Eleven impenetrable particles of unequal masses

Point particles of masses 3, 3, 4, 6, 2, 3, 1, 6, 3, 4 and 4 keep that order in a hard box of length 1. H = −Σ(1/mᵢ)∂ᵢ², and ψ vanishes at every contact, so this is a billiard in an 11-simplex. Bound its ground energy E, in units of π².

Bounds are rounded outwards (lower ones down, upper ones up). Percentages come from the printed bounds.

Equal masses m are free fermions with E = 506/m, and adding mass lowers E, so 253/3 ≤ E ≤ 506.

Let s₀, …, s₁₁ be the gaps. Their product φ is positive, and its local energy Hφ/φ, whose minimum is a lower bound (Barta), is 2/(3s₀s₁) + 2/(3s₁s₂) + 1/(2s₂s₃) + 1/(3s₃s₄) + 1/(s₄s₅) + 2/(3s₅s₆) + 2/(s₆s₇) + 1/(3s₇s₈) + 2/(3s₈s₉) + 1/(2s₉s₁₀) + 1/(2s₁₀s₁₁). Apply AM–GM with the weights (6, 4, 4, 3, 6, 3, 8, 2, 5, 3, 5)/49. The resulting monomial is least at s = (6, 10, 8, 7, 9, 9, 11, 10, 7, 8, 8, 5)/98, so π²E ≥ 8×49³/(5⁵·6⁶·7¹⁴·8³²·9²¹·10²⁰·11¹¹·12¹⁵·15⁵·16⁴·18⁹·20⁵)^(1/49), or E ≥ 104.3.

Dropping the kinetic energy of every (k + 1)-th particle turns it into a wall that may stand anywhere. A block between walls costs e/length², and by Hölder the blocks together cost at least (Σ∛e)³. Unequal blocks are triangles and tetrahedra, certified by finite elements. Their e and all cube roots are rounded down.

k | frozen particles | blocks' masses and e | cost
1 | 1, 3, 5, 7, 9, 11 | (3) 1/3; (6) 1/6; (3) 1/3; (6) 1/6; (4) 1/4 | (0.693 + 0.550 + 0.693 + 0.550 + 0.629)³ ≥ 30.22
1 | 2, 4, 6, 8, 10 | (3) 1/3; (4) 1/4; (2) 1/2; (1) 1; (3) 1/3; (4) 1/4 | (0.693 + 0.629 + 0.793 + 1 + 0.693 + 0.629)³ ≥ 87.35
2 | 1, 4, 7, 10 | (3, 4) 1.450; (2, 3) 2.062; (6, 3) 1.214; (4) 1/4 | (1.131 + 1.272 + 1.066 + 0.629)³ ≥ 68.82
2 | 2, 5, 8, 11 | (3) 1/3; (4, 6) 1.031; (3, 1) 3.111; (3, 4) 1.450 | (0.693 + 1.010 + 1.459 + 1.131)³ ≥ 79.11
2 | 3, 6, 9 | (3, 3) 5/3; (6, 2) 1.555; (1, 6) 2.475; (4, 4) 5/4 | (1.185 + 1.158 + 1.352 + 1.077)³ ≥ 108.6
3 | 1, 5, 9 | (3, 4, 6) 3.419; (3, 1, 6) 5.925; (4, 4) 5/4 | (1.506 + 1.809 + 1.077)³ ≥ 84.72
3 | 2, 6, 10 | (3) 1/3; (4, 6, 2) 4.173; (1, 6, 3) 6.416; (4) 1/4 | (0.693 + 1.609 + 1.858 + 0.629)³ ≥ 109.8
3 | 3, 7, 11 | (3, 3) 5/3; (6, 2, 3) 4.358; (6, 3, 4) 3.381 | (1.185 + 1.633 + 1.500)³ ≥ 80.50
3 | 4, 8 | (3, 3, 4) 4.237; (2, 3, 1) 8.346; (3, 4, 4) 3.888 | (1.618 + 2.028 + 1.572)³ ≥ 142.0

Each particle moves in k of its k + 1 rows, so E ≥ 30.22 + 87.35 ≥ 117.5, E ≥ (68.82 + 79.11 + 108.6)/2 ≥ 128.2 and E ≥ (84.72 + 109.8 + 80.50 + 142.0)/3 ≥ 139.0. From above, try Πsᵃ, with a power a for each gap.

gap | adjacent Σ1/m | a | Σ(1/m)/(2a − 1) | mean s
s₀ | 1/3 | 5/4 | 2/9 | 3.5/49 = 0.071
s₁ | 1/3 + 1/3 = 2/3 | 3/2 | 1/3 | 4/49 = 0.082
s₂ | 1/3 + 1/4 = 7/12 | 3/2 | 7/24 | 4/49 = 0.082
s₃ | 1/4 + 1/6 = 5/12 | 5/4 | 5/18 | 3.5/49 = 0.071
s₄ | 1/6 + 1/2 = 2/3 | 3/2 | 1/3 | 4/49 = 0.082
s₅ | 1/2 + 1/3 = 5/6 | 7/4 | 1/3 | 4.5/49 = 0.092
s₆ | 1/3 + 1 = 4/3 | 2 | 4/9 | 5/49 = 0.102
s₇ | 1 + 1/6 = 7/6 | 2 | 7/18 | 5/49 = 0.102
s₈ | 1/6 + 1/3 = 1/2 | 3/2 | 1/4 | 4/49 = 0.082
s₉ | 1/3 + 1/4 = 7/12 | 3/2 | 7/24 | 4/49 = 0.082
s₁₀ | 1/4 + 1/4 = 1/2 | 3/2 | 1/4 | 4/49 = 0.082
s₁₁ | 1/4 | 5/4 | 1/6 | 3.5/49 = 0.071

With Σ(2a + 1) = 49 and the fourth column's sum, Dirichlet's integral gives π²E ≤ 48×47×(43/12)/4. A polynomial factor improves on it:

degree | terms | E ≤ | excess over 142.0 | time
0 | 1 | 204.8 | 44% | 8 ms
1 | 12 | 202.4 | 43% | 9 ms
2 | 78 | 187.5 | 32% | 20 ms
3 | 364 | 183.2 | 29% | 0.3 s

So 142.0 ≤ E ≤ 183.2, where the lower bound is the cost of freezing particles 4 and 8, since each row is a bound by itself. The last trial state has the mean gaps (0.068, 0.085, 0.082, 0.074, 0.086, 0.094, 0.108, 0.104, 0.078, 0.081, 0.078, 0.062).